Bounds from concavity in the Kondo–Hubbard model on the sawtooth chain at n = 1

Spin-½ electrons move on an infinite one-dimensional lattice with sites A and B in each cell. Each site i also has a localized spin ½, labelled i′. Each cell's bonds, with the far end's cell offset in brackets, are of two types:
  α (base): A–A(1), with t = 1
  β (teeth): A–B, B–A(1), with t = 2
Coordination numbers are 4 for A, and 2 for B.

  H = −Σ_bonds t T_ij + Σ_sites [U d_i + J_K S_i·S_i′],

with T_ij = Σ_σ (c†_iσ c_jσ + h.c.), n_i = n_i↑ + n_i↓, d_i = n_i↑ n_i↓ and S_i the spin at i. Here U = 8 and J_K = 1.5. There is n = 1 electron per site, and e is the ground-state energy per site. What do energy bounds at other values of U prove about w = ⟨∂H/∂U⟩ per site, in any ground state at U = 8?

Bounds on e and w are rounded outwards (lower ones down, upper ones up), and a tiny safety margin can shift even round values. Gaps come from the printed numbers.

Here w = 0.5⟨d_i on A⟩ + 0.5⟨d_i on B⟩, averaged over equivalent terms. The ground state at U = 8 is a trial state at any other U, so e(U) ≤ e(8) + (U − 8)w. A lower bound at a larger U therefore limits w from below, and one at a smaller U from above.

Lower bounds come from Anderson's argument. In a symmetry-averaged state equivalent terms have equal means, so one cell of H − μ Σ n_i has the same mean as any cluster operator h with the same total coefficient for each type of term. That mean is at least the lowest level of h over all particle numbers. The coefficients are optimized on the sites A0 B0 A1, and then on A0 B0 A1 B1 A2, there with T_ij and S_i·S_j allowed on further pairs, in 2 s a point. Sites are named by position, so B1 is site B of cell 1. Upper bounds are from matrix-product states of bond dimension up to 56. The gap between the two is given relative to the energy that the upper bound gains over uncorrelated sites, filled at random so as to minimize just the on-site terms.

At U = 8, with sites numbered from 1 as listed, the coefficients on three sites, at μ = 5.13, round to
  h = −T_13 − 4(T_12 + T_23)/2 + 1.5(S_1·S_1′ + S_3·S_3′)/2 + 1.5 S_2·S_2′ + 8(d_1 + d_3)/2 + 8 d_2 − 5.13(n_1 + n_3)/2 − 5.13 n_2.
With 0, 1, 2, … electrons the lowest levels are about 0.00, −8.05, −12.72, −14.253, −12.89, −10.09, −4.52. The proved minimum gives e ≥ [−14.2530 + 5.13 × 2]/2 = −1.9965.

At U = 16, the coefficients on three sites, at μ = 8.62, round to
  h = −T_13 − 4(T_12 + T_23)/2 + 1.5(S_1·S_1′ + S_3·S_3′)/2 + 1.5 S_2·S_2′ + 16(d_1 + d_3)/2 + 16 d_2 − 8.62(n_1 + n_3)/2 − 8.62 n_2.
The levels are about 0.00, −11.13, −17.05, −20.415, −17.16, −12.14, −2.48. The proved minimum gives e ≥ [−20.4154 + 8.62 × 2]/2 = −1.5877.

The table's other lower bounds, including all those on 5 sites, come from separate certificates that are not shown. Unless stated otherwise, what follows uses the better lower bound in each row.
U | lower bound, 3 sites | lower bound, 5 sites | upper bound | uncorrelated sites | gap
0 | −3.1079 | −2.8581 | – | – | –
2 | −2.7369 | −2.4416 | – | – | –
4 | −2.4303 | −2.1172 | −2.0598 | −1.1250 | 6.1%
6 | −2.1860 | −1.8844 | – | – | –
8 | −1.9965 | −1.7239 | −1.6984 | −1.1250 | 4.4%
12 | −1.7405 | −1.5320 | – | – | –
16 | −1.5877 | −1.4280 | −1.4220 | −1.1250 | 2.0%
24 | −1.4263 | −1.3234 | – | – | –
32 | −1.3459 | −1.2720 | – | – | –

The chords from U = 8 are:
  to 0: w ≤ (−1.6984 + 2.8581)/8 ≤ 0.145
  to 2: w ≤ (−1.6984 + 2.4416)/6 ≤ 0.124
  to 4: w ≤ (−1.6984 + 2.1172)/4 ≤ 0.105
  to 6: w ≤ (−1.6984 + 1.8844)/2 ≤ 0.093
  to 12: w ≥ (−1.5320 + 1.6984)/4 ≥ 0.041
  to 16: w ≥ (−1.4280 + 1.6984)/8 ≥ 0.033
  to 24: w ≥ (−1.3234 + 1.6984)/16 ≥ 0.023
  to 32: w ≥ (−1.2720 + 1.6984)/24 ≥ 0.017
So 0.041 ≤ w ≤ 0.093, from U = 12 and 6. The trial state has 0.061 (uncertified). With three sites the range is 0.017 to 0.174.

At U = 4 the best chords go to 6 and 2: w ≥ (−1.8844 + 2.0598)/2 ≥ 0.087 and w ≤ (−2.0598 + 2.4416)/2 ≤ 0.191, against 0.128 in the trial state.
At U = 16 the best chords go to 24 and 12: w ≥ (−1.3234 + 1.4220)/8 ≥ 0.012 and w ≤ (−1.4220 + 1.5320)/4 ≤ 0.028, against 0.019 in the trial state.
Thus w falls by at least 0.059 from U = 4 to 16. Concavity also fills in the table: e(10) is at least the average of −1.7239 and −1.5320, so at least −1.6280, and at most −1.6984 + 2 × (0.093) ≤ −1.5124.